A lower bound worked in full for trans-azomethane (CH₃NNCH₃), (4e, 3o)

The model geometry is C2h, with these bond lengths in Å: C1–N1, C2–N2 1.43; N1–N2 1.24; C1–H1, C1–H3, C2–H5, C2–H6 1.09; C1–H2, C2–H4 1.09. Angles: N2–N1–C1 115°, H2–C1–N1 113°, H1–C1–N1 108°. Dihedrals: H1–C1–N1–N2 122°, C2–N2–N1–C1 180°, N2–N1–C1–H2 0°. H is the Coulomb Hamiltonian of 4 electrons in the 3 natural orbitals of a ¹Ag CASSCF/cc-pVDZ solution, with 14 inner orbitals (7 ag, 1 bg, 1 au, 5 bu) kept full.

Orbitals (C2h labels; main atomic weights):
1 (bu): mixed; N 2s 56%, N 2p 35%
2 (au): π(N1–N2); N 2p 97%
3 (bg): π*(N1–N2); N 2p 97%

With E_pq = Σ_σ a†_pσ a_qσ, and leaving out the constant energy of the nuclei and inner orbitals, H = Σ h_pq E_pq + ½ Σ (pq|rs)(E_pq E_rs − δ_qr E_ps). The integrals below, rounded to whole millihartrees (mEh), define this finite model, whose lower bounds say nothing about the continuum. Those not related to them by permutation symmetry are zero.
h₁₁ = −2169, h₂₂ = −1907, h₃₃ = −1619
(11|11) = 507, (22|22) = 529, (33|33) = 573, (11|22) = 467, (11|33) = 501, (22|33) = 538
(12|12) = 40, (13|13) = 67, (23|23) = 174

Enclose its lowest singlet energy E by a trial state and a certificate short enough to check.

Energy bounds are rounded outwards (lower ones down, upper ones up), and floors on eigenvalues are rounded down. Gaps come from the printed energies.

The determinant Φ with occupations |220⟩ has E₀ = 2h₁₁ + 2h₂₂ + (11|11) + (22|22) + 4(11|22) − 2(12|12) = −5328. These orthogonal functions have its spin:
E₃₂²Φ/2, with coupling to Φ (23|23) = 174, lies −2h₂₂ + 2h₃₃ − (22|22) + (33|33) − 4(11|22) + 4(11|33) + 2(12|12) − 2(13|13) = 702 above it
E₃₁²Φ/2, with coupling to Φ (13|13) = 67, lies −2h₁₁ + 2h₃₃ − (11|11) + (33|33) − 4(11|22) + 4(22|33) + 2(12|12) − 2(23|23) = 1182 above it
On Φ and these, H − E₀ has the lower triangle [0; 174, 702; 67, 40, 1182]. The coefficients 1, −0.23, −0.05 give E ≤ −5328 − 45.7292/1.0554 ≤ −5371.32. Full CI, which is numerically exact, gives E ≤ −5371.338, so the correlation energy E₀ − E is 43.338 mEh.

On 4 electrons, H is a sum over pairs of K = (h + h′)/3 + v, where h and h′ act on the pair's two electrons and v is their repulsion. A singlet has on average 3 singlet and 3 triplet pairs. Each costs at least K's lowest eigenvalue for its spin (the D condition). The normalized pair 11 has 2×(−2169)/3 + 507 = −939.0, and 12 has (−2169 − 1907)/3 + 467 ± 40. Here are K's blocks, as rounded lower triangles, each with a floor on its eigenvalues that was proved by exact elimination.
Singlet 11, 22, 33: [−939.0; 40.0, −742.3; 67.0, 174.0, −506.3] ≥ −950.5
Singlet 12: at least −851.7
Singlet 13: at least −694.7
Singlet 23: at least −463.4
Triplet 12: at least −931.7
Triplet 13: at least −828.7
Triplet 23: at least −811.4
So E ≥ −3×950.5 − 3×931.7 = −5646.6, a gap of 635% of the correlation energy.

Holes give the Q condition. The full shell has the Fock elements F₁₁ = −2169 + 507 + 2×467 − 40 + 2×501 − 67 = 167, F₂₂ = −1907 + 529 + 2×467 − 40 + 2×538 − 174 = 418 and F₃₃ = −1619 + 573 + 2×501 − 67 + 2×538 − 174 = 791, and the energy tr(h + F) = −4319. Its 2 holes have −F for h and the same repulsion, and form one singlet pair.
Singlet 11, 22, 33: [173.00; 40.00, −307.00; 67.00, 174.00, −1009.00] ≥ −1052.34
Singlet 12: −78.00
Singlet 13: −390.00
Singlet 23: −497.00
So E ≥ −4319 − 1052.34 = −5371.34, which is exact but for rounding, since any state of one pair is allowed.